Glauber dynamics of a lattice gas on the honeycomb bilayer

Every site of the honeycomb bilayer (each site has 3 in-plane bonds and 1 interlayer bond) has a particle (●) or none (○). A configuration's weight has a factor 0 per in-plane bond with both ends occupied, 1/3 per interlayer bond with both ends occupied and 1/5 per particle. At rate 1 each site is redrawn given the rest. Bound the generator's least nonzero decay rate Δ, for all large periodic systems whose sides are multiples of 6 cells.

All bounds and ranges are rounded outwards (lower limits down, upper ones up). The percentage width comes from the printed bounds.

Dobrushin's bound. A one-site difference between two coupled copies heals at rate 1. It spreads to a neighbour no faster than its influence, the total variation by which it changes that neighbour's law. So Δ ≥ 1 − Σ influence. Throughout, outside neighbours are treated as independent, even if shared or adjacent, which only adds cases. A site's law, as one neighbour (the partner) changes, with one row for each value of its odds:
other neighbours | odds ●:○ without the partner | P(●) if the partner is ●, ○ | influence
in-plane bond:
in-plane ●●, interlayer ● | 0:1 | 0, 0 | 0
in-plane ○○, interlayer ● | 1:15 | 0, 1/16 | 1/16
in-plane ○○, interlayer ○ | 1:5 | 0, 1/6 | 1/6
interlayer bond:
in-plane ●●● | 0:1 | 0, 0 | 0
in-plane ○○○ | 1:5 | 1/16, 1/6 | 5/48
Here 1 − (3·1/6 + 1·5/48) gives Δ ≥ 19/48.

Pairs. Minus the generator is a sum H of projectors hₓ = 1 − (conditional average over site x), which commute unless adjacent, so H² ≥ H + Σ{h,h′} over bonds. Also {h,h′} ≥ −c(h + h′), with c the two sites' maximal correlation given the rest. The largest distinct values:
bond | their odds without each other | joint weights | c²
in-plane | 1:5, 1:5 | [[0,1], [1,5]] | 1²/(1·6·1·6) = 1/36
interlayer | 1:5, 1:5 | [[1,15], [15,75]] | 150²/(16·90·16·90) = 25/2304
So the largest c on each bond equals the largest influence, and this gains nothing on Dobrushin.

Clusters. A semidefinite program shares the products in H² among the bonds and the connected sets of k sites, so that each set's Σb{h,h′} + Σah is ≥ 0 for every boundary. Then Δ ≥ 1 − Σa, summed over the sets that contain a site.
k | shapes | boundary cases | Δ ≥ (each a constant) | Δ ≥ (each a depends on the neighbours) | unknowns in the latter | seconds
2 | 2 | 7 | 0.395 | 0.417 | 4 | 0.03
3 | 2 | 35 | 0.445 | 0.462 | 19 | 0.09
4 | 6 | 155 | 0.488 | 0.502 | 55 | 0.5
5 | 10 | 785 | 0.515 | 0.522 | 163 | 5
Without the positive products of non-neighbours, k = 5 gives 0.442.

Upper bound. Δ ≤ ⟨H²⟩/⟨H⟩ for any test function. Take Σεₓuₓ, with u = 1, 0 on ●, ○ and ε alternating in sign. With dₓ = hₓuₓ, the ratio is 1 + 2Σ_bonds Re(ε*ε′)⟨dd′⟩/Σ_sites |ε|²⟨d²⟩. Each average lies between its extremes over all boundary conditions of a surrounding patch:
patch | ⟨d²⟩ | ⟨dd′⟩ in-plane | ⟨dd′⟩ interlayer | Δ ≤
8 sites (0.02 s) | 0.078 to 0.132 | 0.0087 to 0.0199 | 0.0052 to 0.0133 | 0.763
10 sites (0.04 s) | 0.078 to 0.119 | 0.0087 to 0.0186 | 0.0052 to 0.0133 | 0.737
14 sites (0.08 s) | 0.0783 to 0.0968 | 0.0087 to 0.0158 | 0.0052 to 0.0106 | 0.677
20 sites (2 s) | 0.0833 to 0.0968 | 0.0087 to 0.0115 | 0.00529 to 0.00671 | 0.676
Per cell, the last is 1 + (−12·0.0087 − 4·0.00529)/(4·0.0968). So 0.522 ≤ Δ ≤ 0.676, a width of 23% of the upper bound.